The second [3,1]D level of four electrons on a many-valley donor of charge 14, from its neighbours in Z

In an isotropic effective-mass model, four electrons with spin and valley labels are bound to a fixed charge Z = 14. In the continuum and in effective hartree, H = Σᵢ(pᵢ²/2 − 14/rᵢ) + Σᵢ<ⱼ 1/rᵢⱼ. The sector [3,1]D has an orbital function of Young symmetry [3,1] (three electrons can share an orbital, but not four), L = 2 and even parity, with multiplets at E₁ ≤ E₂ ≤ …. Separate calculations give lower bounds on Y = E₁ + E₂ for two other values of the attracting charge Z, and for each two orthonormal trial states whose sums have kinetic energy at most T, ⟨Σ1/rᵢ⟩ at least A and repulsion at most B:
Z | Y ≥ | T | A | B
10 | −268.3848 | 268.3632 | 57.4664 | 37.9387
18 | −925.6650 | 925.6494 | 106.8551 | 72.0933
For Z = 14 it's also known that −275.3341 ≤ E₁ ≤ −275.2520.
What do these prove about E₂ at Z = 14, with no new integrals?

Bounds are rounded outwards (lower ones down, upper ones up), with square roots rounded up and Y/Z² down. Gaps come from the printed bounds.

E₂ isn't a minimum over states, but by Ky Fan's principle Y is a minimum over orthonormal pairs (in one component of each multiplet), so each row gives an upper bound T − 14A + B. Shrinking all lengths by s makes that s²T − s(14A − B), whose least value is −(14A − B)²/(4T).
From Z = 10: 14A − B = 766.5909, so Y ≤ −498.2277 as it stands, and Y ≤ −547.4498 at s ≈ 1.4283.
From Z = 18: 14A − B = 1423.8781, so Y ≤ −498.2287 as it stands, and Y ≤ −547.5693 at s ≈ 0.7691.

Without repulsion the sector begins with 1s³3d at −304.8889; 1s³4d at −300.125, so Y ≥ −(889/288)Z² ≥ −605.0139. Gaps below are measured from −547.5693, relative to the 57.4446 between these two.

1. In lengths 1/Z, H/Z² has a unit attracting charge and a positive repulsion of strength 1/Z. So Y/Z² can only rise as Z falls, and Y ≥ (7/9)² × (−925.6650) ≥ −559.9702, a gap of 22%.
2. A minimum of linear functions of Z is concave, and lies above its chords. As 14 = (1/2)·10 + (1/2)·18, Y ≥ (1/2)(−268.3848) + (1/2)(−925.6650) ≥ −597.0249, a gap of 86%. Even −(889/288)Z² alone would lose (889/288) × 4 × 4 = 49.4 to this chord, against the 49.5 lost here.
3. Likewise Y/Z² is concave in 1/Z. As 1/14 = (5/14)/10 + (9/14)/18, Y ≥ 196[(5/14)(−2.6838480) + (9/14)(−2.8569908)] ≥ −547.8503, a gap of 0.49%.
4. By the dilation above, √(−Y) is a maximum of the linear functions (ZA − B)/(2√T), so it's convex in Z. Then √(−Y) ≤ (1/2) × 16.382455 + (1/2) × 30.424744, and Y ≥ −547.7285, a gap of 0.28%.
5. Its slope never exceeds the limit √(889/288), so Z = 10 alone gives √(−Y) ≤ 16.382455 + 4 × 1.756931, and Y ≥ −548.0365, a gap of 0.81%.

Thus −547.7285 ≤ Y ≤ −547.5693, by step 4. Subtracting the opposite bounds on E₁ gives −272.4765 ≤ E₂ ≤ −272.2352, and E₂ − E₁ ≥ 2.7755. Uncertified, an interpolation of separate variational energies at Z = 4, 6, 10 and 18 gives Y ≈ −547.6176, and step 4 with those energies as inputs gives −547.7070. So of the gap of 0.1592, about 0.0483 is in the borrowed trial states, 0.0894 in the chord and 0.0215 in the given lower bounds.